A Delsarte–Yudin test of a cyclic code of length 6 and dimension 4 over GF(3) as a ground state of 1/r⁴ on S¹¹

N = 81 classical particles lie on the unit sphere in ℝ¹², and r is the chord between two. The energy E sums 1/r⁴ over all 3240 pairs, and E₀ is its minimum. The candidate is the sequences of length 6 over GF(3) that obey the linear recurrence with characteristic polynomial z⁴ + 2z³ + z + 2, with each symbol replaced by a vertex of an equilateral triangle centred at 0 and the whole vector normalized.

Bounds are rounded outwards (lower ones down, upper ones up). Unlike other decimals, differences from a bound (also as percentages) use its printed value.

Words that differ in w places have the inner product 1 − (1/4)w. The code is linear, and listing it gives each word's partners as 6 at w = 2, 16 at w = 3, 36 at w = 4, 12 at w = 5, 10 at w = 6.

With t = x·y = 1 − r²/2, a pair has f(t) = 1/(2 − 2t)². The zonal polynomials of S¹¹ are P₁ = t, P₂ = (12t² − 1)/11, P₃ = (14t³ − 3t)/11, P₄ = (224t⁴ − 84t² + 3)/143, … Decimals are calculated from unrounded values, and then rounded.
t | partners n | f | P₂ | P₃ | P₄
−1/2 | 10 | 1/9 | 2/11 | −1/44 | −4/143
−1/4 | 12 | 4/25 | −1/44 | 17/352 | −1/104
0 | 36 | 1/4 | −1/11 | 0 | 3/143
1/4 | 16 | 4/9 | −1/44 | −17/352 | −1/104
1/2 | 6 | 1 | 2/11 | 1/44 | −4/143
So E/N = ½ Σ n f = 5657/450. The candidate's structure factors S_k = 1 + Σ n P_k are S₁ = 0, S₂ = 0, S₃ = 63/88, S₄ = 27/26, so it's a 2-design. Any configuration's S_k are sums of squares, and for h = Σ c_k P_k,
2E/N = 81c₀ − h(1) + Σ n (f − h) + Σ_(k≥1) c_k S_k.
A bound needs h ≤ f and c₁, c₂, … ≥ 0.

In an ideal 3-design, the 80 partners would have Σt = −1, Σt² = 23/4, Σt³ = −1. Gauss quadrature puts them at the roots of 272t² + 44t − 19, that is at −0.3573, 0.1955, with weights 30.1, 49.9. Let h touch f nearby. The divided differences of f at −1/3, −1/3, 1/5, 1/5 are
order 0: 9/64, 9/64, 25/64, 25/64
order 1: 27/128, 15/32, 125/128
order 2: 495/1024, 975/1024
order 3: 225/256
Newton's products expand as
t + 1/3 = 1/3 + P₁
(t + 1/3)² = 7/36 + (2/3) P₁ + (11/12) P₂
(t + 1/3)²(t − 1/5) = 1/60 + (121/630) P₁ + (77/180) P₂ + (11/14) P₃
So h = 1309/4096 + (629/896) P₁ + (3355/4096) P₂ + (2475/3584) P₃. The slack f − h = (225/1024)(t + 1/3)²(t − 1/5)²(5 − 4t)/(1 − t)² is nonnegative on [−1, 1). Hence E₀/N ≥ (81c₀ − h(1))/2 = (81 × 1309/4096 − 81/32)/2, and
11.677 ≤ E₀/N ≤ 12.572.

These bounds differ by 0.895, which is 52% of the 1.71 saved over random positions. Of the slack, 5.2% comes from t = −1/2, 0.8% from t = −1/4, 9.8% from t = 0, 1.2% from t = 1/4, 55.3% from t = 1/2 and 27.7% from S₃. The candidate is not a ground state: numerical descent reaches a verified E/N ≤ 11.768, which is below the candidate's E/N by 0.803, or 90% of the gap. So 11.677 ≤ E₀/N ≤ 11.768.

Lower degrees give 9.7 (degree 1, contacts at −0.013) and 10.7 (degree 2, contacts at −1, 0.06).